The mixture A₅BC in a one-dimensional trap, with Gaussian forces

Five bosons A of mass 2, one particle B of mass 6 and one particle C of mass 3 move in ℝ, each with p²/2m + ½mx² (ħ = ω = 1). A pair at distance r has V = 0 for AA, V = −0.4 exp(−r²) for AB, V = 0.4 exp(−r²) for AC and V = −0.8 exp(−r²) for BC. E is the ground-state energy.

Bounds, including those on the pairs' levels, are rounded outwards (lower ones down, upper ones up). The gap and percentages come from the printed numbers.

The total mass is 10 + 6 + 3 = 19. Post's identity makes H − 1/2 a sum of pair terms ½wp² + ½kr² + V, with k = mm′/19 and w = (m + m′)²/(19mm′). Bazley's projection certifies their levels.
pair | number | k | w | √(wk) | first order | level ≥
AA | 10 | 4/19 | 4/19 | 0.2105 | 0.1053 + 0 | 0.1052
AB | 5 | 12/19 | 16/57 | 0.42105 | 0.2105 − 0.3098 | −0.1077
AC | 5 | 6/19 | 25/114 | 0.2632 | 0.1316 + 0.2954 | 0.4025
BC | 1 | 18/19 | 9/38 | 0.47368 | 0.2368 − 0.6532 | −0.4369
So E ≥ 0.5 + 10 × 0.1052 − 5 × 0.1077 + 5 × 0.4025 − 0.4369 = 2.5891.

The internal kinetic energy of A₅ can be reshared, since any normalized mix of pᵢ − P/N, pⱼ − P′/N′ and two species' relative momentum is conjugate to r, with P and P′ their total momenta. A share s from N bosons of total mass M gives like pairs w = 4s/M, and n unlike pairs √w = Σ√(s(N − 1)²/Mn) + √((M + M′)²/19MM′n). A gives 0.484 (was 10/19) to AA, 0.471 (was 6/19) to AB and 0.045 (was 3/19) to AC (0.29 s to optimize).
pair | w, rounded down | √(wk) | first order | level ≥
AA | 0.484 × 2/5 ≥ 0.19360 | 0.20189 | 0.1009 + 0 | 0.1009
AB | [√(0.471 × 8/25) + √(64/1425)]² ≥ 0.36018 | 0.4770 | 0.2385 − 0.3019 | −0.0718
AC | [√(0.045 × 8/25) + √(169/2850)]² ≥ 0.13214 | 0.20428 | 0.1021 + 0.3117 | 0.3854
BC | 9/38 ≥ 0.23684 | 0.47368 | 0.2368 − 0.6532 | −0.4369
Now E ≥ 0.5 + 10 × 0.1009 − 5 × 0.0718 + 5 × 0.3854 − 0.4369 = 2.6401.

From above take exp(−½Σar²), with a = 0.22 for AA, 0.8 for AB, 0.16 for AC and 1.3 for BC. A pair has ⟨r²⟩ = (1/2)R and ⟨exp(−r²)⟩ = (1 + R)^(−1/2), where R is its resistance in a network of conductances a. Modes within A have stiffness 5 × 0.22 + 1 × 0.8 + 1 × 0.16 = 2.06. Energies are rounded up.
pair | R | (1/4)a(1/m + 1/m′) | (1/4)kR | ⟨V⟩ | all such pairs
AA | 2/2.06 ≈ 0.9709 | 0.05500 | 0.05110 | 0 | 1.06100
AB | (4/5)/2.06 + 1/4.495 ≈ 0.6108 | 0.13334 | 0.09645 | −0.31516 | −0.42685
AC | (4/5)/2.06 + 1/1.781 ≈ 0.9498 | 0.03334 | 0.07499 | 0.28647 | 1.97400
BC | 1/1.9666667 ≈ 0.508475 | 0.16250 | 0.12043 | −0.65135 | −0.36842
With the centre of mass, E ≤ 2.7398.

So 2.6401 ≤ E ≤ 2.7398. The gap 0.0997 is 2.7% of the trial state's Σ|⟨V⟩| = 3.66, and resharing closed 34% of Post's. Gaussians of the unrounded widths overshoot the reshared levels by totals of 0.0005 for AA, 0.0026 for AB, 0.0542 for AC and 0.0224 for BC, leaving 0.0200 for the trial state's extra kinetic energy and rounding. Attraction wins, as E is below the free 3.5.

Changing only AB gives:
V for AB | A's share to AB | Post | reshared | upper
0.4 exp(−r²) | 0.212 | 5.671 | 5.705 | 5.795
−0.2 exp(−r²) | 0.416 | 3.394 | 3.428 | 3.522
−0.8 exp(−r²) | 0.561 | 0.934 | 1.032 | 1.147